Two qubits with YY coupling, and two modes with bond and quadrature coupling

With Pauli matrices X, Y, Z and untruncated oscillators a and b, in units of a's quantum,
H = 0.25(Z₁ + Z₂) + 0.25Y₁Y₂ + a†a + 2b†b + 0.4Y₁Y₂(a + a†) + [0.3i(Y₁ + Y₂)b† + h.c.].
Bound the ground energy E from below, by sums of squares and by constraints on the ground state's moments.

Bounds are rounded outwards (lower ones down, upper ones up). Gaps and percentages come from the printed numbers, unless stated otherwise.

H is real and commutes with Z₁Z₂(−1)^(b†b) and the relabelling (2 → 1, 1 → 2). A Ritz state with up to 6 quanta gives E ≤ −0.69119186, which is S ≈ 0.132 below the uncoupled level at −0.559. Dropping the squares A†A with A = 0.4Y₁Y₂ + a and 2A†A with A = 0.15i(Y₁ + Y₂) + b leaves −0.25 + 0.25(Z₁ + Z₂) + 0.16Y₁Y₂, so E ≥ −0.7750, a gap of 0.63 S.

Any other squares A†A may be dropped too, if what remains acts on the qubits alone. Letting A combine a, a†, b, b† and qubit operators of the same symmetry gives −0.6976, closing 92% of that gap. Further terms in A, the best pair first, with the runners-up in brackets:
X₁X₂b and X₁X₂b†: −0.6962, 94% closed (in their place, the pair with X₁X₂a would reach about −0.6966 and that with Y₁Y₂b −0.6971).
(i(Y₁Z₂b + Z₁Y₂b)) and (i(Y₁Z₂b† + Z₁Y₂b†)): −0.6949, 96% closed (in their place, the pair with X₁X₂a would reach about −0.6951 and that with (X₁b + X₂b) −0.6955).
Y₁Y₂a and Y₁Y₂a†: −0.6942, 96% closed (in their place, the pair with X₁X₂a would reach about −0.6943 and that with Z₁Z₂a −0.6948).

Allowing every A that is linear in the oscillators is the same as minimizing ⟨H⟩ over moments of degree 2 with all ⟨A†A⟩ ≥ 0, and gives −0.69135. An eigenstate also has ⟨[H, O]⟩ = 0, which that optimum violates. Of the most violated cases, these four gain most, with shares from unrounded bounds:
[H, Z₁a] = 0.4iX₁Y₂ − Z₁a + 0.5iX₁Y₂a + 0.6(X₁ab − X₁b†a) + 0.8i(X₁Y₂a² + X₁Y₂a†a) has the mean 0.0011. Imposed alone, it closes under 1% of what is left.
[H, Y₁Y₂a] = −0.4 − 0.5i(X₁Y₂a + Y₁X₂a) − Y₁Y₂a has the mean 0.0011. Imposed alone, it closes under 1% of what is left.
[H, iX₁Y₂a] = 0.4Z₁ + 0.5Z₁a + 0.5(X₁X₂a − Y₁Y₂a) − iX₁Y₂a + 0.8(Z₁a² + Z₁a†a) − 0.6i(Z₁Y₂ab − Z₁Y₂b†a) has the mean −0.0016. Imposed alone, it closes under 1% of what is left.
[H, Y₁Y₂a²] = −0.8a − 0.5i(X₁Y₂a² + Y₁X₂a²) − 2Y₁Y₂a² has the mean −0.0019. Imposed alone, it closes under 1% of what is left.
A ground state has ⟨O†[H, O]⟩ ≥ 0 as well, since O cannot lower its energy. The cases that limit the fourth moments are
O = a²: ⟨0.8Y₁Y₂a†²a + 2a†²a²⟩ ≤ 0.
O = ab: ⟨0.3i(Y₁a†b†a + Y₂a†b†a) + 0.4Y₁Y₂a†b†b + 3a†b†ab⟩ ≤ 0.
O = b²: ⟨0.6i(Y₁b†²b + Y₂b†²b) + 4b†²b²⟩ ≤ 0.

In the table O runs over the products whose commutator fits the degree, and ⟨Oᵢ†[H, Oⱼ]⟩ is a positive matrix.
constraints | moments | lower bound | gap/S | time
degree 2: squares | 44 | −0.69135 | 0.0012 | 20 ms
and [H, O] | 44 | −0.69131 | 9.0e-4 | 20 ms
and O†[H, O] | 44 | −0.69131 | 9.0e-4 | 70 ms
degree 4: squares alone | 189 | −0.69135 | 0.0012 | 0.1 s
and O†[H, O] for O = a², ab, b² | 189 | −0.69119226 | 3.0e-6 | 0.1 s
and [H, O] | 189 | −0.69119212 | 2.0e-6 | 0.2 s
and O†[H, O] | 189 | −0.69119192* | 4.5e-7 | 0.7 s
*Proved, but the solver was too inaccurate to tell whether these constraints give more.
Squares of degree 4 alone gain nothing, as their quartic terms cannot cancel. The solver's residuals are bounded with the ground state's ‖aᵏψ‖ ≤ 0.4ᵏ and ‖bᵏψ‖ ≤ 0.3ᵏ, which follow from taking those powers for O. Maximizing ⟨H⟩ under the last row's constraints gives E ≤ −0.6911918 with no trial state.

With ⟨H⟩ held below the Ritz bound, the sixth row encloses these moments of the equal mixture of ground states:
moment | first row's optimum (uncertified) | proved
⟨Z₁⟩ | −0.825 | [−0.8248, −0.8247]
⟨Y₁Y₂⟩ | −0.398 | [−0.3985, −0.3984]
⟨iY₁b⟩ | 0.068 | [0.0679, 0.0680]
⟨Y₁Y₂a⟩ | −0.242 | [−0.2410, −0.2409]
⟨a²⟩ | 0.097 | [0.0963, 0.0964]
⟨a†a⟩ | 0.065 | [0.0641, 0.0642]
⟨b†b⟩ | 0.016 | [0.0154, 0.0155]